A correlation in the Ising antiferromagnet on the maple-leaf lattice

The infinite maple-leaf lattice has sites A to F in each cell (x,y). The bonds are A–B, A–C, A–D, A–E(0,−1), A–F(0,−1), B–C, B–D(−1,0), B–E(−1,0), B–F(0,−1), C–D, C–E(−1,0), C–F, D–E, D–F, E–F and their translates, where a bare letter means cell 0. Each site has a spin + or −, and δᵢⱼ is 1 for equal spins and 0 otherwise. The Boltzmann weight has a factor (3/4)^δᵢⱼ for each bond. Up to a shift of the energy's zero, that is H = −ΣJσᵢσⱼ with βJ = −0.144. Bound ⟨δᵢⱼ⟩ on sites A and D, averaged over the lattice's symmetries, in any periodic Gibbs state.

Bounds are rounded outwards (lower ones down, upper ones up), and the gaps between them come from the printed numbers.

Averaging over lattice symmetries and reversing all spins keeps a state Gibbs. In a Gibbs state any finite set of free sites has Boltzmann probabilities given its boundary (the Dobrushin–Lanford–Ruelle equations), but the boundary's distribution is unknown. So any quantity's average lies between its least and greatest conditional mean, and terms that average to zero by symmetry may be added to it first. The tables give these conditional means, with one boundary state for each distinct row of means, and in each ⟨X⟩ is the wanted average.

Let site 0 = A be free, with the boundary 1 = B, 2 = C, 3 = D, 4 = E(0,−1), 5 = F(0,−1). Take X = δ₀₃, Y = δ₀₁, V = (δ₀₂ + δ₁₂ + δ₄₅)/3 and W = δ₀₂. By symmetry ⟨Y⟩ = ⟨V⟩ and ⟨Y⟩ = ⟨W⟩.
boundary | odds +:− | X | Y | V | W | X − (1/4)(Y − V) + (1/6)(Y − W) | X + (2/7)(Y − V) − (1/5)(Y − W)
+++++ | 243:1024 | 0.19179 | 0.19179 | 0.73060 | 0.19179 | 0.326 | 0.038
++++− | 27:64 | 27/91 | 27/91 | 118/273 | 27/91 | 0.331 | 0.258
+++−− | 3:4 | 3/7 | 3/7 | 17/21 | 3/7 | 0.524 | 0.320
++−++ | 27:64 | 64/91 | 27/91 | 209/273 | 27/91 | 0.821 | 0.569
++−+− | 3:4 | 4/7 | 3/7 | 10/21 | 3/7 | 0.583 | 0.558
++−−− | 4:3 | 3/7 | 4/7 | 6/7 | 4/7 | 0.500 | 0.347
+−+++ | 27:64 | 27/91 | 27/91 | 155/273 | 64/91 | 27/91 | 0.301
+−++− | 3:4 | 3/7 | 3/7 | 4/21 | 4/7 | 0.345 | 0.525
+−+−− | 4:3 | 4/7 | 4/7 | 10/21 | 3/7 | 0.571 | 0.570
+−−++ | 3:4 | 4/7 | 3/7 | 11/21 | 4/7 | 0.571 | 421/735
+−−+− | 4:3 | 3/7 | 4/7 | 1/7 | 3/7 | 0.345 | 0.522
+−−−− | 64:27 | 27/91 | 64/91 | 118/273 | 27/91 | 27/91 | 0.293
X − (1/4)(Y − V) + (1/6)(Y − W) is least at +−+++ and +−−−−, so ⟨X⟩ ≥ 27/91. X + (2/7)(Y − V) − (1/5)(Y − W) is greatest at +−−++, so ⟨X⟩ ≤ 421/735.

Let sites 0 = A and 1 = D be free, with the boundary 2 = B, 3 = C, 4 = E(0,−1), 5 = F(0,−1), 6 = B(1,0), 7 = E, 8 = F. Take X = δ₀₁, Y = δ₁₂, V = (δ₃₅ + δ₃₇ + δ₆₈)/3 and W = δ₀₄. By symmetry ⟨Y⟩ = ⟨V⟩ and ⟨X⟩ = ⟨W⟩.
boundary | odds ++:+−:−+:−− | X | Y | V | W | X + (1/13)(Y − V) + (1/13)(X − W) | X + (1/15)(Y − V) − (3/20)(X − W)
+++++++ | 6561:27648:27648:65536 | 0.56594 | 0.26853 | 1 | 0.26853 | 0.533 | 0.4726
++++++− | 729:1728:3072:4096 | 193/385 | 0.395 | 2/3 | 0.255 | 0.499 | 0.446
+++++−− | 243:324:1024:768 | 3/7 | 181/337 | 1/3 | 81/337 | 0.459 | 0.414
++++−+− | 243:324:1024:768 | 3/7 | 181/337 | 1 | 81/337 | 0.407 | 0.369
++++−−− | 972:729:4096:1728 | 108/301 | 0.673 | 2/3 | 0.226 | 0.370 | 0.339
+++−+++ | 729:3072:1728:4096 | 193/385 | 0.255 | 2/3 | 0.395 | 0.478 | 0.458
+++−++− | 81:192:192:256 | 337/721 | 39/103 | 1/3 | 39/103 | 0.478 | 0.457
+++−+−− | 27:36:64:48 | 3/7 | 13/25 | 0 | 9/25 | 0.474 | 0.453
+++−−+− | 27:36:64:48 | 3/7 | 13/25 | 2/3 | 9/25 | 0.423 | 0.409
+++−−−− | 108:81:256:108 | 216/553 | 52/79 | 1/3 | 27/79 | 0.419 | 0.405
++−++++ | 729:3072:1728:4096 | 193/385 | 0.255 | 1 | 0.605 | 0.436 | 0.467
++−+++− | 81:192:192:256 | 337/721 | 39/103 | 2/3 | 64/103 | 0.433 | 0.471
++−++−− | 27:36:64:48 | 3/7 | 13/25 | 1/3 | 16/25 | 0.427 | 0.47273
++−+−+− | 27:36:64:48 | 3/7 | 13/25 | 1 | 16/25 | 0.375 | 0.428
++−+−−− | 108:81:256:108 | 216/553 | 52/79 | 2/3 | 52/79 | 1138/3081 | 0.430
++−−+++ | 243:1024:324:768 | 3/7 | 81/337 | 2/3 | 156/337 | 0.393 | 0.405
++−−++− | 27:64:36:48 | 3/7 | 9/25 | 1/3 | 12/25 | 0.427 | 0.438
++−−+−− | 3:4:4:3 | 3/7 | 1/2 | 0 | 1/2 | 0.462 | 0.4726
++−−−+− | 3:4:4:3 | 3/7 | 1/2 | 2/3 | 1/2 | 0.410 | 0.428
++−−−−− | 48:36:64:27 | 3/7 | 16/25 | 1/3 | 13/25 | 0.445 | 0.463
+−++−−− | 1728:729:4096:972 | 108/301 | 0.774 | 2/3 | 0.327 | 0.370 | 0.361
+−+−+++ | 27:64:36:48 | 3/7 | 9/25 | 2/3 | 13/25 | 0.398 | 0.422
+−+−++− | 3:4:4:3 | 3/7 | 1/2 | 1/3 | 1/2 | 0.436 | 0.450
+−+−+−+ | 3:4:4:3 | 3/7 | 1/2 | 1 | 1/2 | 0.385 | 0.406
+−+−+−− | 48:36:64:27 | 3/7 | 16/25 | 2/3 | 12/25 | 0.423 | 0.435
+−+−−−− | 768:324:1024:243 | 3/7 | 256/337 | 1 | 156/337 | 0.407 | 0.418
+−−+−−− | 768:324:1024:243 | 3/7 | 256/337 | 2/3 | 181/337 | 0.427 | 0.451
+−−−+++ | 108:256:81:108 | 216/553 | 27/79 | 2/3 | 27/79 | 1138/3081 | 0.362
+−−−++− | 48:64:36:27 | 3/7 | 12/25 | 1/3 | 9/25 | 0.445 | 0.428
+−−−+−+ | 48:64:36:27 | 3/7 | 12/25 | 1 | 9/25 | 0.394 | 0.384
+−−−+−− | 256:192:192:81 | 337/721 | 64/103 | 2/3 | 39/103 | 0.471 | 0.451
+−−−−−− | 4096:1728:3072:729 | 193/385 | 0.745 | 1 | 0.395 | 0.490 | 0.468
X + (1/13)(Y − V) + (1/13)(X − W) is least at ++−+−−− and +−−−+++, so ⟨X⟩ ≥ 1138/3081. X + (1/15)(Y − V) − (3/20)(X − W) is greatest at ++−++−−, so ⟨X⟩ ≤ 0.4728.

Using every such identity gives a linear program for the boundary states' probabilities. Each row below adds one set of free sites, which replaces any that it contains. Gaps are relative to |⟨δᵢⱼ⟩ − 1/2|, the distance from random states, which is 0.0635 at the last row's midpoint.
region added | unknowns | ⟨δᵢⱼ⟩ ≥ | ⟨δᵢⱼ⟩ ≤ | gap | time
each single site | 16 | 0.368 | 0.507 | 219% | 0.01 s
F(0,−1), A | 20 | 0.372 | 0.501 | 203% | <0.01 s
A, B | 52 | 0.372 | 0.496 | 195% | 0.02 s
A, D | 116 | 0.421 | 0.457 | 57% | 0.06 s
A, B, C | 96 | 0.421 | 0.457 | 57% | 0.04 s
F(0,−1), A, B | 76 | 0.424 | 0.457 | 52% | 0.03 s
A, B, C, D | 64 | 0.427 | 0.446 | 30% | 0.02 s
D(−1,0), E(−1,0), A, B, C | 128 | 0.428 | 0.446 | 28% | 0.05 s
D(−1,0), E(−1,0), F(−1,0), A, B, C | 72 | 0.428 | 0.445 | 27% | 0.03 s
A, B, C, D, E, F, A(0,1) | 256 | 0.428 | 0.445 | 27% | 0.4 s

In row 9, the range is [0.412, 0.465] from one region and its own symmetries alone, the same with identities between single sites and [0.428, 0.445] with those between pairs. With the weight (3/4)^(δᵢⱼ) changed to w^(δᵢⱼ), row 9 gives [0.272, 0.388] at w = 2/5, [0.371, 0.418] at w = 3/5, [0.454, 0.462] at w = 5/6 and [0.476, 0.479] at w = 10/11.